A relativistic kinetic energy with a linear-plus-quartic potential on the line

(a) A particle on the line has H = √(p² + M²) + V with M = 0 and V = x⁴/2 + |x|/4 (ħ = c = 1). Enclose its lowest energy E₀ among odd states.
(b) As in (a), with V = 2x⁴ + |x|/4.
(c) As in (a), with V = 4x⁴ + |x|/4.

Bounds are rounded outwards (lower ones down, upper ones up), and Kato's constant is rounded down. Gaps and percentages come from the rounded numbers as printed.

(a) Writing ψ = xf(|x|) makes f a radial function in 3 dimensions, on which |p| acts as it does there. As e^(−t|p|) preserves positivity, Barta's |p| ≥ (|p|φ)/φ holds for φ > 0. On the Poisson kernel b(b² + x²)^(−2), and on its integral over b, |p| acts as −∂/∂b. Take x > 0, since all terms are even.

Kato's inequality has the constant 2/π > 5/8 here, so |p| ≥ (5/8)/x. With U = V + (5/8)/x,
  x(U − 9/8) = x⁵/2 + x²/4 − 9x/8 + 5/8 = (x − 3/4)²(x³/2 + 3x²/4 + 27x/32 + 35/32) + 21x/512 + 5/512 ≥ 0
so E₀ ≥ 9/8 = 1.125.

φ = (1 + x²)^(−1) gives |p| ≥ 2/(1 + x²). With U = V + 2/(1 + x²),
  (x² + 1)(U − 8/5) = x⁶/2 + x⁴/2 + x³/4 − 8x²/5 + x/4 + 2/5 = (x − 4/5)²(x⁴/2 + 4x³/5 + 45x²/32 + 125x/64 + 5/8) + 43x⁴/800 + 279x³/8000 ≥ 0
so E₀ ≥ 8/5 = 1.6.

φ = (36/25 + x²)^(−2) gives |p| ≥ (18/5 − 5x²/6)/(36/25 + x²). With U = V + (18/5 − 5x²/6)/(36/25 + x²),
  (25x² + 36)(U − 37/20) = 25x⁶/2 + 18x⁴ + 25x³/4 − 805x²/12 + 9x + 117/5 = (x − 9/10)²(25x⁴/2 + 45x³/2 + 387x²/8 + 751x/10 + 260/9) + 173x²/7200 + 169x/1000 ≥ 0
so E₀ ≥ 37/20 = 1.85.

Upper bound. The state f = e^(−a²x²/2) has ⟨H⟩ = 2a/√π + 15/(8a⁴) + 1/(2√π·a). That is least near a = 1.50, and a = 3/2 gives E₀ ≤ 3/√π + 10/27 + 1/(3√π) = 10/27 + 10/(3√π) < 2.252.

So 1.850 ≤ E₀ ≤ 2.252, a gap of 18% of the height above M + min V (2.25). Numerically (uncertified) E₀ ≈ 2.2472. On the same scale the lower bounds 1.125, 1.600 and 1.850 miss it by 50%, 29% and 18%, and the upper by 0.21%.

(b) Kato's inequality has the constant 2/π > 5/8 here, so |p| ≥ (5/8)/x. With U = V + (5/8)/x,
  x(U − 11/8) = 2x⁵ + x²/4 − 11x/8 + 5/8 = (x − 1/2)²(2x³ + 2x² + 3x/2 + 1/4) + (x − 3/4)² ≥ 0
so E₀ ≥ 11/8 = 1.375.

φ = (4/9 + x²)^(−1) gives |p| ≥ (4/3)/(4/9 + x²). With U = V + (4/3)/(4/9 + x²),
  (9x² + 4)(U − 2) = 18x⁶ + 8x⁴ + 9x³/4 − 18x² + x + 4 = (x − 2/3)²(18x⁴ + 81x³/4 + 27x² + 117x/4 + 9) + 15x⁵/4 ≥ 0
so E₀ ≥ 2.

φ = (1 + x²)^(−2) gives |p| ≥ (3 − x²)/(1 + x²). With U = V + (3 − x²)/(1 + x²),
  (x² + 1)(U − 23/10) = 2x⁶ + 2x⁴ + x³/4 − 33x²/10 + x/4 + 7/10 = (x − 2/3)²(2x⁴ + 8x³/3 + 14x²/3 + 571x/108 + 63/40) + 65x²/648 + x/4860 ≥ 0
so E₀ ≥ 23/10 = 2.3.

Upper bound. The state f = e^(−a²x²/2) has ⟨H⟩ = 2a/√π + 15/(2a⁴) + 1/(2√π·a). That is least near a = 1.95, and a = 2 gives E₀ ≤ 4/√π + 15/32 + 1/(4√π) = 15/32 + 17/(4√π) < 2.867.

So 2.300 ≤ E₀ ≤ 2.867, a gap of 20% of the height above M + min V (2.86). Numerically (uncertified) E₀ ≈ 2.8571. On the same scale the lower bounds 1.375, 2.000 and 2.300 miss it by 52%, 30% and 19%, and the upper by 0.35%.

(c) Kato's inequality has the constant 2/π > 5/8 here, so |p| ≥ (5/8)/x. With U = V + (5/8)/x,
  x(U − 8/5) = 4x⁵ + x²/4 − 8x/5 + 5/8 = (x − 1/2)²(4x³ + 4x² + 3x + 41/20) + (1/5)(x − 3/4)² ≥ 0
so E₀ ≥ 8/5 = 1.6.

φ = (1/4 + x²)^(−1) gives |p| ≥ 1/(1/4 + x²). With U = V + 1/(1/4 + x²),
  (4x² + 1)(U − 9/4) = 16x⁶ + 4x⁴ + x³ − 9x² + x/4 + 7/4 = (x − 7/12)²(16x⁴ + 56x³/3 + 61x²/3 + 900x/49 + 36/7) + 4x³/1323 + 1109x²/3024 ≥ 0
so E₀ ≥ 9/4 = 2.25.

φ = (9/16 + x²)^(−2) gives |p| ≥ (9/4 − 4x²/3)/(9/16 + x²). With U = V + (9/4 − 4x²/3)/(9/16 + x²),
  (16x² + 9)(U − 41/16) = 64x⁶ + 36x⁴ + 4x³ − 187x²/3 + 9x/4 + 207/16 = (x − 5/8)²(64x⁴ + 80x³ + 111x² + 223x/2 + 828/25) + 2699x²/4800 + 61x/640 ≥ 0
so E₀ ≥ 41/16 > 2.56.

Upper bound. The state f = e^(−a²x²/2) has ⟨H⟩ = 2a/√π + 15/a⁴ + 1/(2√π·a). That is least near a = 2.24, and a = 7/3 gives E₀ ≤ 14/(3√π) + 1215/2401 + 3/(14√π) < 3.26.

So 2.56 ≤ E₀ ≤ 3.26, a gap of 22% of the height above M + min V (3.24). Numerically (uncertified) E₀ ≈ 3.241. On the same scale the lower bounds 1.60, 2.25 and 2.56 miss it by 51%, 31% and 21%, and the upper by 0.59%.